A bulk donor with Weyl spin–orbit coupling, in a Zeeman field

In effective atomic units, H = ½p² + 0.2σ·p − 0.2σ_z − 1/r, with Pauli matrices σ. Enclose E, the lowest level with J_z = L_z + σ_z/2 = 1/2, in the 3D continuum.

Bounds are rounded outwards (lower ones down, upper ones up), and each ε up to which W ≥ 0 is proved is rounded down. Gaps and percentages come from the printed numbers.

Without the attraction, H₀ has the lowest band ½p² − √((0.2p_x)² + (0.2p_y)² + (0.2p_z − 0.2)²). At its minimum the spin lies along the field, and the energy is E₀ = −0.2²/2 − 0.2 = −0.22.

Absorbing the coupling into a matrix gauge field costs at most (0.04 + 0.04 + 0.04)/2, so the diamagnetic inequality gives E ≥ −0.5 − 0.06 − 0.2 = −0.76. Giving 0.415p² to the attraction puts its lowest level in this sector, n = 1, at −0.5/0.83. Then the band of H₀ − 0.415p² starts at −0.2²/0.34 − 0.2 = −27/85. Together, E ≥ −0.9201. From above, the trial function e^(−λr) with nℓ, m, spin = 1s, 0, ↑ has ⟨H⟩ = 0.5λ² − λ − 0.2, and λ = 1 gives E ≤ −0.7.

To prove E ≥ ε, show that H − ε has no negative eigenvalue. For a share t of the kinetic energy, write H − ε = [t(p² + λ²)/2 − 1/r] + W. The bracket is diagonal in the Sturmians, which are Coulomb functions with the common exponent λ and ⟨1/r⟩ = 1, here times i^ℓ. Its entries are tλn − 1, with n = radial nodes + ℓ + 1, so only the first few are negative. If W ≥ 0, then W ≥ WP(PWP)⁻¹PW for any projector P (Aronszajn), and with P on a few Sturmians that leaves a finite matrix. For one function φ, with w = ⟨s, Wφ⟩ on each Sturmian s, the determinant changes sign, so that one negative eigenvalue is lifted, if ⟨φ, Wφ⟩ + Σw²/(tλn − 1) < 0. Sturmians left out of a table have w = 0.

Take t = 0.77, λ = 1.1 and ε = −0.764. Then the band of H₀ − 0.385p² starts at −0.2²/0.46 − 0.2 = −33/115. That is at least ε + tλ²/2 = −0.29815, so W ≥ 0. For the single Sturmian φ with nℓ, m, spin = 1s, 0, ↑,
  Wφ = [0.253/r + 0.159 + 0.2σ·p − 0.2σ_z]φ.
The table has each operator's element between s and φ at λ = 1. By scaling, w is their sum with the weights 0.159/1.1 ≈ 0.14455, 0.2 and −0.2/1.1 ≈ −0.18182, plus 0.253 for s = φ.
s (nℓ, m, spin) | overlap | σ·p | σ_z | w | tλn − 1 | w²/(tλn − 1)
1s, 0, ↑ | 1 | 0 | 1 | 0.2157 | −0.153 | −0.3041
2s, 0, ↑ | −√2/2 | 0 | −√2/2 | 0.02635 | 0.694 | 0.0010
2p, 1, ↓ | 0 | −1 | 0 | −0.2000 | 0.694 | 0.05764
2p, 0, ↑ | 0 | √2/2 | 0 | 0.1414 | 0.694 | 0.02881
The last column and ⟨φ, Wφ⟩ = 0.2157 add up to −9.5e-4 < 0. That lifts the bracket's only negative entry, so E ≥ −0.764.

A mixture φ = Σ c·s does better, at t = 0.75, λ = 1.1 and ε = −0.743. Then the band of H₀ − 0.375p² starts at −0.2²/0.5 − 0.2 = −0.28. That covers ε + tλ²/2 = −0.28925. With ⟨X⟩ for ⟨s, Xφ⟩ at λ = 1.1,
  w = ⟨s, Wφ⟩ = 0.275·n·c + 0.138⟨1⟩ + 0.2⟨σ·p⟩ − 0.2⟨σ_z⟩.
s (nℓ, m, spin) | c | ⟨1⟩ | ⟨σ·p⟩ | ⟨σ_z⟩ | w | tλn − 1 | w²/(tλn − 1)
1s, 0, ↑ | 20 | 18.82 | −3.414 | 18.82 | 3.650 | −0.175 | −76.13
2s, 0, ↑ | −1 | −14.675 | 0 | −14.675 | 0.3599 | 0.65 | 0.20
2p, 1, ↓ | 2 | 3.636 | −20.00 | −3.636 | −1.671 | 0.65 | 4.296
2p, 0, ↑ | −2 | −3.636 | 14.14 | −3.636 | 1.953 | 0.65 | 5.868
3s, 0, ↑ | 0 | 1.113 | 1.971 | 1.113 | 0.3252 | 1.475 | 0.072
3p, 1, ↓ | 0 | −1.818 | 1.414 | 1.818 | −0.3317 | 1.475 | 0.075
3p, 0, ↑ | 0 | 1.818 | −1.000 | 1.818 | −0.3127 | 1.475 | 0.066
3d, 1, ↓ | 0 | 0 | 0.8284 | 0 | 0.1657 | 1.475 | 0.019
3d, 0, ↑ | 0 | 0 | −0.6764 | 0 | −0.1353 | 1.475 | 0.012
Here Σ cw = 65.39 and the last column sums to −65.52. Their total is negative, so E ≥ −0.743.

Now P takes all Sturmians with n ≤ N. The upper bound is Rayleigh–Ritz's in the same shells, with its own λ, and both are checked in interval arithmetic.
N | functions | λ | t | lower | upper | gap/binding | seconds, given λ
1 | 1 | 1.1 | 0.77 | −0.764 | −0.700 | 0.12 | 0.009
2 | 4 | 1.2 | 0.669 | −0.74217 | −0.74128 | 0.0017 | 0.01
3 | 9 | 1.2 | 0.668 | −0.7419211 | −0.741890 | 6.0e-5 | 0.01
5 | 25 | 1.2 | 0.66 | −0.7419141564 | −0.7419141475 | 1.7e-8 | 0.01
The binding energy obeys 0.5219141475 ≤ E₀ − E ≤ 0.5219141564, and relative gaps use its lower end. The earlier lower bounds fall short of the best upper one by 3.5% (diamagnetic inequality), 34% (shared kinetic energy), 4.2% (one-function projection) and 0.21% (mixture).

Perturbation theory from −1/2 adds −0.2 at first order, and −0.06 (ℓ = 1) at second order. Its total, −0.7600, is below the best lower bound by 3.5% of the binding energy.

At N = 3 and λ = 1.2, a small t leaves more Sturmians with tλn < 1, and a large t makes W ≥ 0 fail sooner:
t | 1/(tλ) | W ≥ 0 is proved up to ε = | lower
0.07 | 11.9 | −0.2720 | none found
0.2 | 4.17 | −0.3690 | none found
0.4 | 2.08 | −0.5214 | −0.741972
0.668 | 1.25 | −0.7413 | −0.7419211
0.83 | 1.00 | −0.9153 | −0.916

The best Ritz function's moments (uncertified), with the first trial's in brackets, are ⟨1/r⟩ ≈ 1.02 (1.00), ⟨r⟩ ≈ 1.46 (1.50), ⟨σ·p⟩ ≈ −0.410 (0) and ⟨σ_z⟩ ≈ 0.958 (1.00). The weights of ℓ = 0, 1 and 2 are 0.9449, 0.0549 and 1.9e-4.

Other levels, bounded the same way:
sector | level | lower | upper | level − E ≥ | ≤
J_z = −1/2 | 1 | −0.43030 | −0.43029 | 0.31161 | 0.31163
J_z = 3/2 | 1 | −0.35928 | −0.35927 | 0.38263 | 0.38265
J_z = −3/2 | 1 | −0.28657 | −0.28656 | 0.45534 | 0.45536

The sector's lowest level of H + gσ_z is concave in g, and its slope is the mean ⟨σ_z⟩. So the chords between lower bounds at ±g and E ≤ −0.7419141475 enclose that mean.
g | lower at g | lower at −g | mean ≥ | ≤
0.06 | −0.6847683251 | −0.7996769034 | 0.952 | 0.963
0.006 | −0.7361679676 | −0.7476664188 | 0.9576 | 0.9588
0.0006 | −0.7413392605 | −0.7424891131 | 0.95814 | 0.95828